A lower bound worked in full for the 1-fluorovinyl radical (H₂CCF) with its H1–C1–C2–F dihedral at 125°, (3e, 3o)

The model geometry is planar Cs, with these bond lengths in Å: C1–C2 1.32; C2–F 1.30; C1–H1 1.09; C1–H2 1.09. Angles: F–C2–C1 131°, H1–C1–C2 120°, H2–C1–C2 121°. Dihedral: H1–C1–C2–F 180°. From there the two halves turn rigidly about C1–C2, until the dihedral H1–C1–C2–F is 125°. H is the Coulomb Hamiltonian of 3 electrons in the 3 natural orbitals of a doublet CASSCF/def2-SVP solution, with 10 inner orbitals kept full.

Orbitals (main atomic weights):
1: π(C1–C2); C1 2p 49%, C2 2p 42%
2: on C2; C2 2p 70%, C2 2s 16%
3: π*(C1–C2); C2 2p 46%, C1 2p 45%

With E_pq = Σ_σ a†_pσ a_qσ, and leaving out the constant energy of the nuclei and inner orbitals, H = Σ h_pq E_pq + ½ Σ (pq|rs)(E_pq E_rs − δ_qr E_ps). The integrals below, rounded to whole millihartrees (mEh), define this finite model, whose lower bounds say nothing about the continuum. Those not related to them by permutation symmetry are zero.
h₁₁ = −1274, h₂₂ = −1212, h₃₃ = −1025, h₁₂ = 48, h₁₃ = 101, h₂₃ = −2
(11|11) = 467, (22|22) = 580, (33|33) = 494, (11|22) = 412, (11|33) = 469, (22|33) = 429
(12|12) = 31, (13|13) = 141, (23|23) = 28
(11|12) = −2, (11|13) = −18, (11|23) = 14, (12|13) = 36, (12|22) = −44, (12|23) = −11, (12|33) = −1, (13|22) = −93, (13|23) = 11, (13|33) = −30, (22|23) = −20, (23|33) = 10

Enclose its lowest doublet energy E by a trial state and a certificate short enough to check.

Energy bounds are rounded outwards (lower ones down, upper ones up), and floors on eigenvalues and the certificate's constant are rounded down. Gaps come from the printed energies.

The determinant Φ with occupations |210⟩ has E₀ = 2h₁₁ + h₂₂ + (11|11) + 2(11|22) − (12|12) = −2500. These orthogonal functions have its spin:
E₃₁²Φ/2, with coupling to Φ (13|13) = 141, lies −2h₁₁ + 2h₃₃ − (11|11) + (33|33) − 2(11|22) + 2(22|33) + (12|12) − (23|23) = 562 above it
E₂₁E₃₁Φ, with coupling to Φ (12|13) = 36, lies −2h₁₁ + h₂₂ + h₃₃ − (11|11) + (22|22) − 2(11|22) + 2(22|33) + (12|12) − (23|23) = 461 above it
E₃₂E₂₁Φ, with squared norm 2 and coupling to Φ h₁₃ + (11|13) + (12|23) + (13|22) = −21
E₃₁E₃₂Φ, with coupling to Φ (13|23) = 11
On Φ and these, H − E₀ has the lower triangle [0; 141, 562; 36, −12, 461; −21, 0, 19, 482; 11, −35, 11, 8, 467]. The coefficients 1, −0.24, −0.08, 0.04, −0.04 give E ≤ −2500 − 40.3696/1.0688 ≤ −2537.77. Full CI, which is numerically exact, gives E ≤ −2538.382, so the correlation energy E₀ − E is 38.382 mEh.

On 3 electrons, H is a sum over pairs of K = (h + h′)/2 + v, where h and h′ act on the pair's two electrons and v is their repulsion. A doublet has on average 1.5 singlet and 1.5 triplet pairs. Each costs at least K's lowest eigenvalue for its spin (the D condition). The normalized pair 11 has 2×(−1274)/2 + 467 = −807.0, and 12 has (−1274 − 1212)/2 + 412 ± 31. Here are K's blocks, as rounded lower triangles, each with a floor on its eigenvalues that was proved by exact elimination.
Singlet 11, 12, 13, 22, 23, 33: [−807.0; 31.1, −800.0; 46.0, 49.0, −539.5; 31.0, −28.3, −15.6, −632.0; 50.9, −53.5, 34.0, −29.7, −661.5; 141.0, 15.6, 29.0, 28.0, 12.7, −531.0] ≥ −894.2
Triplet 12, 13, 23: [−862.0; −23.0, −821.5; 31.5, 12.0, −717.5] ≥ −879.4
So E ≥ −1.5×894.2 − 1.5×879.4 = −2660.4, a gap of 318% of the correlation energy.

Holes give the Q condition. The full shell has the Fock elements F₁₁ = −1274 + 467 + 2×412 − 31 + 2×469 − 141 = 783, F₂₂ = −1212 + 580 + 2×412 − 31 + 2×429 − 28 = 991, F₃₃ = −1025 + 494 + 2×469 − 141 + 2×429 − 28 = 1096, F₁₂ = −11, F₁₃ = −122 and F₂₃ = −20, and the energy tr(h + F) = −641. Its 3 holes have −F for h and the same repulsion, and form 1.5 singlet and 1.5 triplet pairs.
Singlet 11, 12, 13, 22, 23, 33: [−316.0; 4.9, −444.0; 60.8, 60.0, −329.5; 31.0, −54.4, −15.6, −411.0; 50.9, −43.0, 15.5, −14.1, −586.5; 141.0, 15.6, 43.8, 28.0, 28.3, −602.0] ≥ −664.7
Triplet 12, 13, 23: [−506.0; −12.0, −611.5; 21.0, −6.5, −642.5] ≥ −646.3
So E ≥ −641 − 1.5×664.7 − 1.5×646.3 = −2607.5, a gap of 180%.

Subtracting squares first does better. Let γ_pq = ⟨E_pq⟩ and Γ_pq,rs = Σ_στ ⟨a†_pσ a†_qτ a_sτ a_rσ⟩ = Γ_qp,sr = Γ_rs,pq in a real state, so that ⟨H⟩ = Σ h_pq γ_pq + ½ Σ (pr|qs) Γ_pq,rs. ‖B‖² is ⟨B†B⟩ summed over any spin components, P†_pq = a†_p↑a†_q↓ + a†_q↑a†_p↓ (one term if p = q), and σ_pq = a†_p σ a_q with Pauli's matrices.
s₁ = ‖P†₁₃ + 0.67P†₁₁ + 0.31P†₁₂ + 0.2P†₃₃‖² = 2.6811 − 1.545γ₁₁ − 0.0961γ₂₂ − 1.04γ₃₃ − 0.4154γ₁₂ − 1.74γ₁₃ − 0.62γ₂₃ + 0.22445Γ₁₁,₁₁ + 0.0961Γ₁₂,₁₂ + 0.0961Γ₁₂,₂₁ + Γ₁₃,₁₃ + Γ₁₃,₃₁ + 0.02Γ₃₃,₃₃ + 0.4154Γ₁₁,₁₂ + 1.34Γ₁₁,₁₃ + 0.134Γ₁₁,₃₃ + 0.62Γ₁₂,₁₃ + 0.62Γ₁₂,₃₁ + 0.124Γ₁₂,₃₃ + 0.4Γ₁₃,₃₃
s₂ = ‖P†₁₁ − 0.75P†₁₃ + 0.26P†₃₃ + 0.08P†₁₂‖² = 2.2054 − 1.5689γ₁₁ − 0.0064γ₂₂ − 0.6301γ₃₃ − 0.16γ₁₂ + 1.89γ₁₃ + 0.12γ₂₃ + 0.5Γ₁₁,₁₁ + 0.0064Γ₁₂,₁₂ + 0.0064Γ₁₂,₂₁ + 0.5625Γ₁₃,₁₃ + 0.5625Γ₁₃,₃₁ + 0.0338Γ₃₃,₃₃ + 0.16Γ₁₁,₁₂ − 1.5Γ₁₁,₁₃ + 0.26Γ₁₁,₃₃ − 0.12Γ₁₂,₁₃ − 0.12Γ₁₂,₃₁ + 0.0416Γ₁₂,₃₃ − 0.39Γ₁₃,₃₃
s₃ = ‖P†₂₂ − 0.35P†₁₂ + 0.32P†₁₁ + 0.1P†₂₃‖² = 1.3674 − 0.2249γ₁₁ − 1.1325γ₂₂ − 0.01γ₃₃ + 0.924γ₁₂ + 0.07γ₁₃ − 0.2γ₂₃ + 0.0512Γ₁₁,₁₁ + 0.1225Γ₁₂,₁₂ + 0.1225Γ₁₂,₂₁ + 0.5Γ₂₂,₂₂ + 0.01Γ₂₃,₂₃ + 0.01Γ₂₃,₃₂ − 0.224Γ₁₁,₁₂ + 0.32Γ₁₁,₂₂ + 0.064Γ₁₁,₂₃ − 0.7Γ₁₂,₂₂ − 0.07Γ₁₂,₂₃ − 0.07Γ₁₂,₃₂ + 0.2Γ₂₂,₂₃
s₄ = ‖σ₁₃ − 0.24σ₃₁ − 0.12σ₂₁ + 0.09σ₂₂‖² = 0.216γ₁₁ + 0.0243γ₂₂ + 3γ₃₃ − 0.0648γ₁₂ − 0.0288Γ₁₂,₁₂ − 0.0144Γ₁₂,₂₁ − 2.1152Γ₁₃,₁₃ − 1.0576Γ₁₃,₃₁ − 0.0243Γ₂₂,₂₂ + 0.72Γ₁₁,₂₃ + 1.44Γ₁₁,₃₃ − 0.1152Γ₁₂,₁₃ + 0.0648Γ₁₂,₂₂ − 0.2736Γ₁₂,₂₃ − 0.0576Γ₁₂,₃₁ − 0.1368Γ₁₂,₃₂

In ⟨H⟩ − 113.1s₁ − 24.8s₂ − 78.1s₃ − 65.2s₄, these coefficients change:
constant: −2.6811×113.1 − 2.2054×24.8 − 1.3674×78.1 ≥ −464.73
γ₁₁: −1274 + 1.545×113.1 + 1.5689×24.8 + 0.2249×78.1 − 0.216×65.2 ≈ −1056.87
γ₂₂: −1212 + 0.0961×113.1 + 0.0064×24.8 + 1.1325×78.1 − 0.0243×65.2 ≈ −1114.11
γ₃₃: −1025 + 1.04×113.1 + 0.6301×24.8 + 0.01×78.1 − 3×65.2 ≈ −1086.57
γ₁₂: 96 + 0.4154×113.1 + 0.16×24.8 − 0.924×78.1 + 0.0648×65.2 ≈ 79.01
γ₁₃: 202 + 1.74×113.1 − 1.89×24.8 − 0.07×78.1 ≈ 346.46
γ₂₃: −4 + 0.62×113.1 − 0.12×24.8 + 0.2×78.1 ≈ 78.77
Γ₁₁,₁₁: 233.5 − 0.22445×113.1 − 0.5×24.8 − 0.0512×78.1 ≈ 191.72
Γ₁₂,₁₂: 412 − 0.0961×113.1 − 0.0064×24.8 − 0.1225×78.1 + 0.0288×65.2 ≈ 393.28
Γ₁₂,₂₁: 31 − 0.0961×113.1 − 0.0064×24.8 − 0.1225×78.1 + 0.0144×65.2 ≈ 11.34
Γ₁₃,₁₃: 469 − 113.1 − 0.5625×24.8 + 2.1152×65.2 ≈ 479.86
Γ₁₃,₃₁: 141 − 113.1 − 0.5625×24.8 + 1.0576×65.2 ≈ 82.91
Γ₂₂,₂₂: 290 − 0.5×78.1 + 0.0243×65.2 ≈ 252.53
Γ₂₃,₂₃: 429 − 0.01×78.1 ≈ 428.22
Γ₂₃,₃₂: 28 − 0.01×78.1 ≈ 27.22
Γ₃₃,₃₃: 247 − 0.02×113.1 − 0.0338×24.8 ≈ 243.9
Γ₁₁,₁₂: −4 − 0.4154×113.1 − 0.16×24.8 + 0.224×78.1 ≈ −37.46
Γ₁₁,₁₃: −36 − 1.34×113.1 + 1.5×24.8 ≈ −150.35
Γ₁₁,₂₂: 31 − 0.32×78.1 ≈ 6.01
Γ₁₁,₂₃: 72 − 0.064×78.1 − 0.72×65.2 ≈ 20.06
Γ₁₁,₃₃: 141 − 0.134×113.1 − 0.26×24.8 − 1.44×65.2 ≈ 25.51
Γ₁₂,₁₃: 28 − 0.62×113.1 + 0.12×24.8 + 0.1152×65.2 ≈ −31.63
Γ₁₂,₂₂: −88 + 0.7×78.1 − 0.0648×65.2 ≈ −37.55
Γ₁₂,₂₃: −22 + 0.07×78.1 + 0.2736×65.2 ≈ 1.31
Γ₁₂,₃₁: 72 − 0.62×113.1 + 0.12×24.8 + 0.0576×65.2 ≈ 8.61
Γ₁₂,₃₂: −186 + 0.07×78.1 + 0.1368×65.2 ≈ −171.61
Γ₁₂,₃₃: 22 − 0.124×113.1 − 0.0416×24.8 ≈ 6.94
Γ₁₃,₃₃: −60 − 0.4×113.1 + 0.39×24.8 ≈ −95.57
Γ₂₂,₂₃: −40 − 0.2×78.1 = −55.62
Sharing each, unrounded, among its equal moments gives new integrals, and a new K.
Singlet 11, 12, 13, 22, 23, 33: [−673.44; 1.45, −680.86; 16.17, 8.18, −508.95; 6.01, 1.38, −15.56, −609.04; 14.18, 1.46, 29.75, −11.48, −644.90; 25.51, 4.91, 54.91, 28.00, 41.99, −598.77] ≥ −681.48
Triplet 12, 13, 23: [−703.55; −0.43, −674.76; −0.15, 7.75, −699.34] ≥ −703.56
So E ≥ −464.73 − 1.5×681.48 − 1.5×703.56 = −2542.29, a gap of 10%, and with the short trial state −2542.29 ≤ E ≤ −2537.77.

What each square buys, with the weights optimized afresh each time:
square | E ≥ with those up to it | E ≥ with all but it
s₁ | −2594.1 | −2643.8
s₂ | −2584.7 | −2552.5
s₃ | −2566.8 | −2583.0
s₄ | −2542.3 | −2566.8

A semidefinite program over all squares of aa, a†a† and a†a (DQG) certifies −2539.437 (a gap of 2.7%, in 0.01 s). Adding T1 and T2′, the sums of two squares of cubic operators whose three-electron terms cancel, gives −2538.383 (exact but for rounding).